Lower bounds from smaller clusters, for charges (−1, +1, +2, −1, −1) of masses (5, 3, 2, 1, 1)

Five point charges move in continuous three-dimensional space, with H = Σ pᵢ²/2mᵢ + Σᵢ<ⱼ qᵢqⱼ/rᵢⱼ and ħ = 1. Particles 1 to 5 have charges −1, +1, +2, −1, −1 and masses 5, 3, 2, 1, 1. E is the bottom of the spectrum, at zero total momentum, with identical particles symmetric in space. Labels such as 12 name groups of particles. Bound E by splitting H.

Bounds are rounded outwards (lower ones down, upper ones up). Gaps, and percentages of them, come from the printed numbers.

If H is split into pieces, E is at least the sum of their ground energies. An attraction −g/r with kinetic energy νk²/2, where the momentum k is conjugate to the separation, has the ground energy −g²/(2ν). An isolated pair has ν = 1/mᵢ + 1/mⱼ:
attracting pairs | g | ν | energy alone
12 | 1 | 8/15 | −0.9375
13 | 2 | 0.7 | −20/7
24, 25 | 1 | 4/3 | −0.375
34, 35 | 2 | 1.5 | −4/3

Drop the repulsions (14, 15, 23, 45) and divide each particle's kinetic energy equally among its attractions. Rounded down, the pairs get ν₁₂ = 0.2111; ν₁₃ = 4/15; ν₂₄ = ν₂₅ = 11/18; ν₃₄ = ν₃₅ = 2/3, so E ≥ −½[1/0.2111 + 4/(4/15) + 2 × 1/(11/18) + 2 × 4/(2/3)] ≥ −17.505. Better, particle 1 gives 0.13 to 12 and 0.87 to 13; 2 gives 0.93 to 12, 0.04 to 24 and 0.03 to 25; 3 gives all to 13; 4 gives 0.33 to 24 and 0.67 to 34; 5 gives 0.33 to 25 and 0.67 to 35. Then ν₁₂ = 0.336; ν₁₃ = 0.674; ν₂₄ = 0.3433; ν₂₅ = 0.34; ν₃₄ = ν₃₅ = 0.67, and E ≥ −½[1/0.336 + 4/0.674 + 1/0.3433 + 1/0.34 + 2 × 4/0.67] ≥ −13.353.

At zero total momentum p₁ can be eliminated, and any combination Σcₙpₙ with cⱼ − cᵢ = 1 (and c₁ = 0) is conjugate to the separation of i and j. A semidefinite program picks
k₁₂ = p₂ + 0.197p₃ + 0.379p₄ + 0.379p₅, ν₁₂ = 0.374
k₁₃ = 0.291p₂ + p₃ + 0.489p₄ + 0.489p₅, ν₁₃ = 0.615
k₂₄ = −0.283p₂ + 0.061p₃ + 0.717p₄ − 0.016p₅, ν₂₄ = 0.554
k₂₅ = −0.283p₂ + 0.061p₃ − 0.016p₄ + 0.717p₅, ν₂₅ = 0.554
k₃₄ = 0.092p₂ − 0.176p₃ + 0.824p₄ + 0.006p₅, ν₃₄ = 1.049
k₃₅ = 0.092p₂ − 0.176p₃ + 0.006p₄ + 0.824p₅, ν₃₅ = 1.049
To three decimals, Σνk² is 0.533p₂² + 0.699p₃² + 1.198p₄² + 1.198p₅² + 0.399p₂·p₃ + 0.399p₂·p₄ + 0.399p₂·p₅ + 0.398p₃·p₄ + 0.398p₃·p₅ + 0.397p₄·p₅, and twice the kinetic energy is 0.533p₂² + 0.7p₃² + 1.2p₄² + 1.2p₅² + 0.4p₂·p₃ + 0.4p₂·p₄ + 0.4p₂·p₅ + 0.4p₃·p₄ + 0.4p₃·p₅ + 0.4p₄·p₅. Unrounded, the latter minus the former is positive semidefinite. So E ≥ −½[1/0.374 + 4/0.615 + 2 × 1/0.554 + 2 × 4/1.049] ≥ −10.208.

A triple can also keep part of a repulsion. Each takes a positive part of the kinetic form, which fixes its three ν (rounded here, with their shares of the isolated values; the rest of each is spent in triples that lack that pair). Its energy is at least inf (hφ)/φ for its Hamiltonian h and any φ > 0 (Barta). Here log φ is a polynomial of 255 terms in compactified distances, and Bernstein expansions verify the infimum. With optimized shares:
123: potential −0.98/r₁₂ − 0.76/r₁₃ + 0.98/r₂₃, with ν₁₂ = 0.4087 (77%), ν₁₃ = 0.2485 (36%), ν₂₃ = 0.1505 (18%). Its pair 12 alone would have −1.175, and the triple is above −1.1865.
124 (and likewise 125): potential −0.01/r₁₂ − 0.01/r₂₄ + 0.01/r₁₄, with ν₁₂ = 0.006282 (1.2%), ν₂₄ = 0.008598 (0.64%), ν₁₄ = 0.000347 (0.029%). Its pair 12 alone would have −0.00796, and the triple is above −0.00835.
245: potential −0.43/r₂₄ − 0.43/r₂₅ + 0.5/r₄₅, with ν₂₄ = 0.3378 (25%), ν₂₅ = 0.3378 (25%), ν₄₅ = 0.0356 (1.8%). Its pair 24 alone would have −0.2737, and the triple is above −0.2759.
134 (and likewise 135): potential −0.62/r₁₃ − 1.06/r₃₄ + 0.99/r₁₄, with ν₁₃ = 0.2202 (31%), ν₃₄ = 0.6174 (41%), ν₁₄ = 0.1569 (13%). Its pair 34 alone would have −0.9099, and the triple is above −0.9166.
345: potential −0.46/r₃₄ − 0.46/r₃₅ + 0.5/r₄₅, with ν₃₄ = 0.3025 (20%), ν₃₅ = 0.3025 (20%), ν₄₅ = 0.2124 (11%). Its pair 34 alone would have −0.3498, and the triple is above −0.3547.
234 (and likewise 235): potential −0.56/r₂₄ − 0.48/r₃₄ + 0.51/r₂₃, with ν₂₄ = 0.5559 (42%), ν₃₄ = 0.4534 (30%), ν₂₃ = 0.0086 (1.0%). Its pair 24 alone would have −0.2821, and the triple is above −0.3217.
So E ≥ −1.1865 − 2 × 0.00835 − 0.2759 − 2 × 0.9166 − 0.3547 − 2 × 0.3217 ≥ −4.311.

From above, 300 correlated Gaussians give E ≤ −3.747, in ball arithmetic. Relative to that energy:
pieces | E ≥ | gap | seconds
pairs, equal shares | −17.505 | 367% | –
pairs, tuned shares | −13.353 | 256% | –
pairs, mixed momenta | −10.208 | 172% | 0.05
triples | −4.311 | 15% | 130
Thus −4.311 ≤ E ≤ −3.747, from the row for triples. Triples close 91% of the gap that pairs leave.

The rest is uncertified. The triples' own trial energies add up to −4.276, so up to about 6.2% of their gap comes from bounding them, and the rest from the splitting. With the repulsions dropped, the best triples would give about −9.93. In the Gaussian state the repulsion is 1.33 (14, 15), 0.950 (23) and 0.423 (45), or 42% of the pairs' gap of 6.461. Each triple's mean in that state exceeds its bound. The last column is the loss, relative to |E|, of the best splitting without that triple and its copies.
triple | mean | excess, over all copies | loss without it
123 | −1.1138 | 0.0727 | 20%
124 (×2) | −0.00226 | 0.01218 | under 0.5%
245 | −0.1614 | 0.1145 | 3.7%
134 (×2) | −0.8442 | 0.1448 | 37%
345 | −0.2528 | 0.1019 | 4.5%
234 (×2) | −0.2630 | 0.1174 | 19%

The relaxations' optimal ⟨1/r⟩, beside the Gaussian state's:
pairs | coupling | pairs' optimum | triples' optimum | Gaussians
12 | −1 | 2.67 | 1.3 | 0.503
13 | −2 | 3.25 | 2.1 | 2.78
14, 15 | +1 | dropped | 0.47 | 0.665
23 | +2 | dropped | 0.50 | 0.475
24, 25 | −1 | 1.81 | 0.81 | 0.620
34, 35 | −2 | 1.91 | 0.92 | 0.723
45 | +1 | dropped | 0.30 | 0.423